Sums of squares for the gap of a qubit chain with a matrix-product ground state

On an infinite chain with the states |0⟩, |1⟩, Ω has amplitudes ⋯A(s₁)A(s₂)⋯, where
A(0) = [[0,1], [1,0]]
A(1) = [[1,1], [−1,1]]
In H = Σhᵢ, each h projects 3 adjacent sites on the kernel of their density matrix in Ω. Bound the bulk gap Δ.

All bounds are rounded outwards (lower ones down, upper ones up). The percentage after “at least” comes from the printed bounds, and is rounded down.

The entries of A(s₁)A(s₂)A(s₃) give the 3-site states that occur in Ω:
(1,1): |001⟩ + |010⟩ − 2|011⟩ + |100⟩ + 2|110⟩ − 2|111⟩
(1,2): |000⟩ + |001⟩ − |010⟩ + |100⟩ + 2|101⟩ + 2|111⟩
(2,1): |000⟩ − |001⟩ + |010⟩ − |100⟩ + 2|101⟩ − 2|111⟩
(2,2): |001⟩ + |010⟩ + 2|011⟩ + |100⟩ − 2|110⟩ − 2|111⟩
They span 4 of 8 dimensions. Products of length 2 span all 2×2 matrices and 3 sites have exactly 4 zero-energy states. So on any longer stretch those differ only by their end indices, and Ω is the infinite chain's only one. The range of h, split into the parts P that it does not mix, is the orthogonal complement, spanned by these orthogonal vectors (squared norms in brackets):
P₁: φ₁ = 2|000⟩ − |101⟩ (5)
P₂: φ₂ = |001⟩ − |100⟩ (2)
P₃: φ₃ = 2|010⟩ + |111⟩ (5)
P₄: φ₄ = |011⟩ + |110⟩ (2)

The transfer map E(X) = ΣA(s)XA(s)ᵀ is [[1,1,1,2], [−1,1,0,1], [−1,0,1,1], [2,−1,−1,1]] on X₁₁,X₁₂,X₂₁,X₂₂. From (x − 1)(x − 3)(x² + 3) = 0 its top eigenvalue is λ = 3, with left eigenvector L = diag(1, 1) and right R = diag(1, 1). The next in modulus is 1.73e^(±0.50πi), so the correlation length is 1.82.

Upper bound. Superpose, with phases zˣ = e^(ikx), the states in which site x has B in place of A, where B(0) = 0, B(1) = e₁₁ − e₂₂ in matrix units eᵢⱼ. A term of H feels only the copies with B under it, and each φ contributes:
φ | N = ⟨φ|BAA + zABA + z²AAB⟩ | tr(N†LNR)/‖φ‖²
φ₁ | (1−z²)e₁₁ + (−1+z²)e₁₂ + (1−z²)e₂₁ + (1−z²)e₂₂ | 8/5 − (8/5) cos 2k
φ₂ | (−1+z²)e₁₁ + (1−z²)e₂₂ | 2 − 2 cos 2k
φ₃ | (2−2z²)e₁₂ + (2−2z²)e₂₁ | 16/5 − (16/5) cos 2k
φ₄ | (1−z²)e₁₁ + (1−z²)e₁₂ + (−1+z²)e₂₁ + (1−z²)e₂₂ | 4 − 4 cos 2k
The sum 54/5 − (54/5) cos 2k, over λ³tr(LR) = 54, is the energy per site: 2/5 at k = π/2. Copies 0,1,2,3 sites apart overlap by 1/3, 0, −2/9, 0, and the Fourier sum of all overlaps is the squared norm per site, 1. So Δ ≤ 2/5. The single mode Σₓe^(ikx)(Oₓ − ⟨O⟩)Ω with O = |1⟩⟨0| and k = π/2 gives 62/75. Optimizing B on 1, 2, 3, 4, 5, 6 sites (4, 8, 16, 32, 64, 128 parameters, 0.07 s) gives Δ ≤ 2/5, 2/5, 2/5, 2/5, 2/5, 2/5 at k = π/2.

A short certificate, checked exactly, is M = (1/2){h₁,h₂} + (1/2){h₂,h₃} + {h₁,h₃} + (3/10)h₁ + (3/10)h₃ ≥ 0, with h² = h. The anticommutators have total weight 1 at each distance up to 2, as in H², and farther terms commute and have products ≥ 0. So the translates of M add up to at most H² − (2/5)H, and Δ ≥ 2/5.

Lower bounds. Let εₘ be the least nonzero level of m consecutive terms with open ends. Terms more than 2 apart commute, so their products are ≥ 0, and ‖h‖ ≤ 1. Squaring the block and adding its translates, as Knabe did, then gives Δ ≥ (mεₘ − 2²)/(m − 2). More flexibly, a semidefinite program makes Σᵢⱼhᵢhⱼ/(m − |i − j|) − γΣhᵢ/m + Y⊗1 − 1⊗Y ≥ 0 on the block, where Y acts on the excited states of m − 1 terms, within each class of strings that they connect. Over all translates Y cancels and only distant products are missing, so H² ≥ γH and Δ ≥ γ.
m | largest matrix | εₘ ≥ | Knabe | unknowns in Y | γ | seconds
3 | 8 | 7/10 | none | 24 | 0.399999 | 0.02
4 | 16 | 7/10 | none | – | not run | <0.01
5 | 32 | 0.5757 | none | – | not run | <0.01
6 | 64 | 0.5757 | none | – | not run | 0.01
7 | 128 | 0.5145 | none | – | not run | 0.03
8 | 256 | 0.5145 | 0.0193 | – | not run | 0.1

What mattered at m = 3. Each version of that inequality is limited by a worst block state (uncertified), whose products at distance 0, 1, … add up to about the best γ, in units of its energy. With Y = 0 it has 50, ≈0, 50% of its energy on successive terms (averaged over degenerate states), whereas Y forces equal shares.
version | % of its energy in the leading parts of h | products by distance | γ
Y = 0 | P₄: 36, P₃: 29, P₂: 19, P₁: 16 | 1.0000, ≈0, −0.9000 | 0.0999
full | P₄: 39, P₃: 27, P₂: 20, P₁: 14 | 1.000, ≈0, −0.600 | 0.399999
The best trial state puts 15, 18, 30, 37% of its energy in P₁, P₂, P₃, P₄.

So Δ = 2/5 exactly. The level ε₈ exceeds Δ by at least 28%. A ring of 14 sites has gap 0.459 (uncertified), but these bounds are for the infinite chain.